Temple's bound for Be₂H₄¹¹⁺ as a piece of the face-centred cubic lattice

Nuclei 1–6, of charges 1, 1, 4, 4, 1, 1, are fixed at (0,1,2), (1,0,0), (1,1,1), (2,2,1), (2,3,0) and (3,2,2), in units of 1/√2. An electron in ℝ³, at distances r₁, …, r₆ from them, has H = −½Δ − 1/r₁ − 1/r₂ − 4/r₃ − 4/r₄ − 1/r₅ − 1/r₆ in atomic units. We enclose its ground energy E from a trial function's mean ⟨H⟩ and variance σ².

Bounds are rounded outwards (lower ones down, upper ones up), and gaps come from the printed numbers. Each basis's ⟨H⟩ and Eckart's numerator are rounded up, and ρ and Eckart's denominator down.

The point group D₂ makes the sites within {1,2,5,6} and {3,4} equivalent. The distances, which the sums use unrounded, are
site | to 1 | to 2 | to 3 | to 4 | to 5 | to 6 | others' charge/distance, summed | ⟨H⟩ in its 1s orbital
1 | 0 | 1.73 | 1 | 1.73 | 2.45 | 2.24 | 7.74 | −6.89
3 | 1 | 1 | 0 | 1 | 1.73 | 1.73 | 7.15 | −15.1

The ground state has no node, so the group leaves it unchanged, and all trial functions below are invariant too. If ρ is at most the next level of that symmetry, then ⟨(H−E)(H−ρ)⟩ ≥ 0, so E ≥ ⟨H⟩ − σ²/(ρ − ⟨H⟩) once ⟨H⟩ < ρ. Birman–Schwinger with N Sturmian shells on each of the 6 sites and a bounded tail certifies these floors under the first three such levels:
N | lowest | second | third | time
2 | −22.5 | −12.3 | −11.7 | 10 ms
4 | −17.2 | −8.83 | −8.22 | 10 ms
6 | −16.3 | −7.90 | −7.80 | 30 ms
8 | −16.1 | −7.78 | −7.58 | 0.1 s
12 | −16.0 | −7.77 | −7.44 | 1.3 s
13 | −15.91 | −7.760 | −7.419 | 1.9 s
So take ρ = −7.76.

As a first trial function u, add up
2e^(−1.2rᵢ²) + 10e^(−6rᵢ²) + 9e^(−40rᵢ²) for i = 3,4.
With T = −½Δ and V = T − H, normalized u has ⟨T⟩ = 5.87, ⟨V⟩ = 21.40, ‖Tu‖² = 161.0, 2⟨Tu,Vu⟩ = 516.2 and ⟨V²⟩ = 648.6. So ⟨H⟩ is in [−15.54, −15.53] and σ² = ‖Hu‖² − ⟨H⟩² ≈ 161.0 − 516.2 + 648.6 − 241.4, from unrounded integrals, is at most 52.0, which gives E ≥ −15.54 − 52.0/7.77 ≥ −22.3.

Now give each site Gaussians with exponents 0.3×2.5ʲ, j = 0–31 for s, 1–10 for p, 1–6 for d and 2–4 for f, and keep their combinations of that symmetry; the interval integrals take 5.4 s. Temple uses the Ritz vector, and Lehmann's bound is Temple's maximized over the basis, which grows in j or in angular momentum, whichever gives the smaller σ². The split is the percentage of σ² within 0.03 of a site, from 0.03 to 0.3, and beyond 0.3 (uncertified).
basis | size | ⟨H⟩ | σ² ≤ | split | Temple | Lehmann | its gap/(−E)
s, j≤3 | 8 | −14.90 | 58.7 | 35/54/11 | −23.2 | −17.2 | 15%
s, j≤6 | 14 | −15.72 | 48.6 | 83/15/2 | −21.9 | −17.1 | 8.7%
s, j≤10 | 22 | −15.752 | 11.0 | 88/3/9 | −17.13 | −16.48 | 4.6%
s, j≤15 | 32 | −15.752 | 2.18 | 47/10/43 | −16.03 | −15.98 | 1.4%
sp, j≤15 | 72 | −15.847 | 1.19 | 84/3/13 | −16.00 | −15.97 | 0.78%
sp, j≤20 | 82 | −15.8479 | 0.301 | 37/11/52 | −15.886 | −15.872 | 0.15%
spd, j≤20 | 130 | −15.8541 | 0.121 | 86/3/11 | −15.870 | −15.868 | 0.088%
spd, j≤25 | 140 | −15.85418 | 0.0278 | 42/11/47 | −15.8577 | −15.8569 | 0.017%
spdf, j≤25 | 170 | −15.85444 | 0.0124 | 84/3/13 | −15.8560 | −15.8560 | 0.0098%
spdf, j≤31 | 182 | −15.854446 | 0.00271 | 27/11/62 | −15.85479 | −15.85474 | 0.0019%
In the last row Temple's bound is 0.00271/8.09 ≈ 0.00033 under ⟨H⟩, and beats the Sturmian floor −15.91.

Raising the top exponent from 2861 to 279397 divides σ² by 5.0 and lifts Temple's bound by 1.1, while the unrounded ⟨H⟩ moves by 0.0001. A missing cusp costs variance in proportion to (charge × ψ)² at the site. The best ψ has |ψ| = 0.053 at {1,2,5,6} and |ψ| = 3.0 at {3,4}, which, counting every site, predicts shares of <1% and 100%; within 0.03 of the sites, the row s, j≤10 has <1% and 100%. In the row s, j≤3, Lehmann's vector cuts Temple's error, measured from −15.854446, 5.5-fold although only 35% of it is the wanted state; 16% is the last row's second Ritz state, at −7.76.

Leaving out some of the 182 functions moves the two unrounded bounds as follows:
left out | ⟨H⟩ rises by | Lehmann falls by
j>10 | 0.00013 | 0.52
exponents up to 0.75 | 4.0×10⁻⁵ | 3.6×10⁻⁵
p | 0.018 | 0.0044
d | 0.0050 | 0.0028
f | 0.00026 | 0.00095
those on {1,2,5,6} | 0.00028 | 0.00047
those on {3,4} | 2.2 | 1.4

With ρ = −12.3 from N = 2, Temple's last gap would be 0.00076 in place of 0.00033. Ignoring symmetry, ρ couldn't exceed the first excited level, about −14.30 (uncertified), which would widen the gap at least 5.2-fold. Lehmann's method with two levels under ρ = −7.42 gives E ≥ −15.85473. Its floor for the second level of this symmetry is no better than the Sturmian one, which, with the second Ritz value, puts that level in [−7.7600, −7.7557], which is [8.0944, 8.0991] above E. By Eckart's inequality, at most (⟨H⟩ − E)/(ρ − E) ≤ 0.00029/8.09 ≤ 3.6×10⁻⁵ of the last Ritz vector's squared norm lies outside the true state. Altogether −15.85473 ≤ E ≤ −15.854446.